Spin-1 Ising chain, with J₁, J₂, K₂, W, D and h

An infinite chain has spins S = 0 or ±1. The energy is the sum over i of w = J₁Sᵢ₋₁Sᵢ + J₂Sᵢ₋₂Sᵢ + K₂Sᵢ₋₂²Sᵢ² + WSᵢ₋₂Sᵢ₋₁Sᵢ + DSᵢ² − hSᵢ. Bound the least energy per site, E₀, over all sequences, for (J₁, J₂, K₂, W, D, h) = (2, 9, 2, 2, 4, 9), (3, 6, −4, 1, −1, 5) and (6, −2, 4, 5, 1, 11).

A sequence is a walk v → v′ on 9 states, the last two symbols, and w(x) is the cost of appending x. For any function u, u(v′) − u(v) telescopes, so E₀ ≥ min [w + u(v′) − u(v)] over all steps. Any cycle's mean cost is an upper bound, and the best u reaches the minimum mean cycle.

For (2, 9, 2, 2, 4, 9), no step is cheaper than appending + to −+, so E₀ ≥ 2 − 9 + 2 − 2 + 4 − 9 = −12. Howard's policy iteration chooses one step p from each state, at first the cheapest. It keeps the best cycle, reroutes the states that miss it, and solves u(v) = w − (cycle mean) + u(v′) along p. The next round takes the steps of least w + u(v′). The table gives each round's p, after rerouting, and its u.

v | w(+) | w(0) | w(−) | p₁ | u₁ | p₂ | u₂ | p₃ | u₃
++ | 10 | 0 | 2 | 0 | 0 | − | 0 | − | 0
+0 | 6 | 0 | 6 | 0 | −2 | − | −13/4 | − | −22/7
+− | 2 | 0 | 10 | 0 | −9 | 0 | −21/4 | 0 | −37/7
0+ | −3 | 0 | 11 | + | −1 | + | 1/4 | 0 | 1/7
00 | −5 | 0 | 13 | + | −4 | + | −3/2 | + | −11/7
0− | −7 | 0 | 15 | + | −15 | + | −25/2 | + | −87/7
−+ | −12 | 0 | 24 | + | −10 | + | −35/4 | + | −61/7
−0 | −12 | 0 | 24 | + | −11 | + | −17/2 | + | −60/7
−− | −12 | 0 | 24 | + | −20 | + | −35/2 | + | −122/7

Gaps are relative to the full range of the energy per site, from the minimum to the maximum mean cycle, 191/7.
Round 1: repeating (00++) gives E₀ ≤ −2. A worst step, ++ → +−, gives E₀ ≥ 2 − 9 = −7, a gap of 18%.
Round 2: repeating (−0++) gives E₀ ≤ −13/4. The worst step, 0+ → +0, gives E₀ ≥ −13/4 − 1/4 = −7/2, a gap of 0.92%.
Round 3: repeating (−0+0−++) gives E₀ ≤ −23/7. Take u = u₃. Then no excess Δ = w + u(v′) − u(v) + 23/7 is negative:

v | u | Δ(+) | Δ(0) | Δ(−)
++ | 0 | 93/7 | 1/7 | 0
+0 | −22/7 | 88/7 | 34/7 | 0
+− | −37/7 | 13/7 | 0 | 8/7
0+ | 1/7 | 1/7 | 0 | 62/7
00 | −11/7 | 0 | 23/7 | 38/7
0− | −87/7 | 0 | 50/7 | 93/7
−+ | −61/7 | 0 | 62/7 | 215/7
−0 | −60/7 | 0 | 72/7 | 164/7
−− | −122/7 | 0 | 85/7 | 191/7

Δ vanishes along 0− → −+ → ++ → +− → −0 → 0+ → +0 → 0−, which repeats (++−0+0−), so E₀ = (4K₂ + 5D − J₁ − 4J₂ − 2W − h)/7 = −23/7. No other cycle ties. A cheapest fault, …(++−0+0−) ++0− (++−0+0−)…, pays 1/7 on ++ → +0. Now vary J₂ alone. As E₀ is concave, certificates at the crossings and limits (not shown) prove the whole table.

a ground state | E₀ | range
(+) | 1 + J₂ | J₂ ≤ −5
(+0) | (J₂ − 3)/2 | −5 ≤ J₂ ≤ −3
(++0) | (J₂ − 6)/3 | −3 ≤ J₂ ≤ 0
(++00) | −2 | 0 ≤ J₂ ≤ 13/2
(++0−) | (5 − 2J₂)/4 | 13/2 ≤ J₂ ≤ 17/2
(++−0+0−) | (13 − 4J₂)/7 | 17/2 ≤ J₂ ≤ 29/3
(++−−) | 6 − J₂ | J₂ ≥ 29/3

For (3, 6, −4, 1, −1, 5), no step is cheaper than appending + to −−, so E₀ ≥ −3 − 6 − 4 + 1 − 1 − 5 = −18.

v | w(+) | w(0) | w(−) | p₁ | u₁ | p₂ | u₂
++ | 0 | 0 | −10 | − | 0 | − | 0
+0 | −4 | 0 | −6 | − | 3 | − | 4
+− | −8 | 0 | −2 | + | −2/3 | − | −1
0+ | −3 | 0 | 1 | + | 23/3 | + | 8
00 | −6 | 0 | 4 | + | 37/3 | + | 13
0− | −9 | 0 | 7 | + | −5/3 | + | −1
−+ | −14 | 0 | 4 | + | −10/3 | + | −3
−0 | −16 | 0 | 6 | + | 7/3 | + | 3
−− | −18 | 0 | 8 | + | −32/3 | + | −10

Gaps are relative to the full range, 19.
Round 1: repeating (−++) gives E₀ ≤ −32/3. The worst step, +− → −−, gives E₀ ≥ −2 − 32/3 + 2/3 = −12, a gap of 7.0%.
Round 2: repeating (−−++) gives E₀ ≤ −11. Take u = u₂. Then no excess Δ = w + u(v′) − u(v) + 11 is negative:

v | u | Δ(+) | Δ(0) | Δ(−)
++ | 0 | 11 | 15 | 0
+0 | 4 | 11 | 20 | 0
+− | −1 | 1 | 15 | 0
0+ | 8 | 0 | 7 | 3
00 | 13 | 0 | 11 | 1
0− | −1 | 0 | 15 | 9
−+ | −3 | 0 | 18 | 17
−0 | 3 | 0 | 21 | 13
−− | −10 | 0 | 24 | 19

Δ vanishes along −− → −+ → ++ → +− → −−, which repeats (++−−), so E₀ = K₂ + D − J₂ = −11. No other cycle ties. A cheapest fault, …(++−−) ++−++−− (++−−)…, pays 1 on +− → −+. Now vary K₂ alone.

a ground state | E₀ | range
(++−−) | K₂ − 7 | K₂ ≤ 10/3
(++−0+0−) | (4K₂ − 39)/7 | 10/3 ≤ K₂ ≤ 9/2
(++0−) | (2K₂ − 21)/4 | 9/2 ≤ K₂ ≤ 6
(++00) | −9/4 | K₂ ≥ 6

For (6, −2, 4, 5, 1, 11), no step is cheaper than appending + to +−, so E₀ ≥ −6 − 2 + 4 − 5 + 1 − 11 = −19.

v | w(+) | w(0) | w(−) | p₁ | u₁ | p₂ | u₂
++ | 3 | 0 | 7 | 0 | 0 | − | 15/4
+0 | −8 | 0 | 18 | + | −4 | + | 0
+− | −19 | 0 | 29 | + | −14 | + | −17/2
0+ | −4 | 0 | 6 | + | 0 | − | 11/4
00 | −10 | 0 | 12 | + | −6 | + | −2
0− | −16 | 0 | 18 | + | −11 | + | −11/2
−+ | −3 | 0 | 13 | + | 1 | 0 | 21/4
−0 | −4 | 0 | 14 | + | 0 | 0 | 13/4
−− | −5 | 0 | 15 | + | 0 | + | 11/2

Gaps are relative to the full range, 81/4.
Round 1: repeating (0++) gives E₀ ≤ −4. The worst step, 0+ → +−, gives E₀ ≥ 6 − 14 = −8, a gap of 20%.
Round 2: repeating (+−+0) gives E₀ ≤ −21/4. Take u = u₂. Then no excess Δ = w + u(v′) − u(v) + 21/4 is negative:

v | u | Δ(+) | Δ(0) | Δ(−)
++ | 15/4 | 33/4 | 3/2 | 0
+0 | 0 | 0 | 13/4 | 71/4
+− | −17/2 | 0 | 17 | 193/4
0+ | 11/4 | 9/4 | 5/2 | 0
00 | −2 | 0 | 21/4 | 55/4
0− | −11/2 | 0 | 14 | 137/4
−+ | 21/4 | 3/4 | 0 | 9/2
−0 | 13/4 | 3/4 | 0 | 21/2
−− | 11/2 | 0 | 3 | 81/4

Δ vanishes along +− → −+ → +0 → 0+ → +−, which repeats (+0+−), so E₀ = (2J₂ + 2K₂ + 3D − 2J₁ − W − h)/4 = −21/4. No other cycle ties. A cheapest fault, …(+0+−) ++− (+0+−)…, pays 3/4 on −+ → ++. Now vary h ≥ 0 alone.

a ground state | E₀ | range
(+−) | −3 | 0 ≤ h ≤ 2
(+0+−) | (−10 − h)/4 | 2 ≤ h ≤ 14
(++0) | (10 − 2h)/3 | 14 ≤ h ≤ 32
(+) | 14 − h | h ≥ 32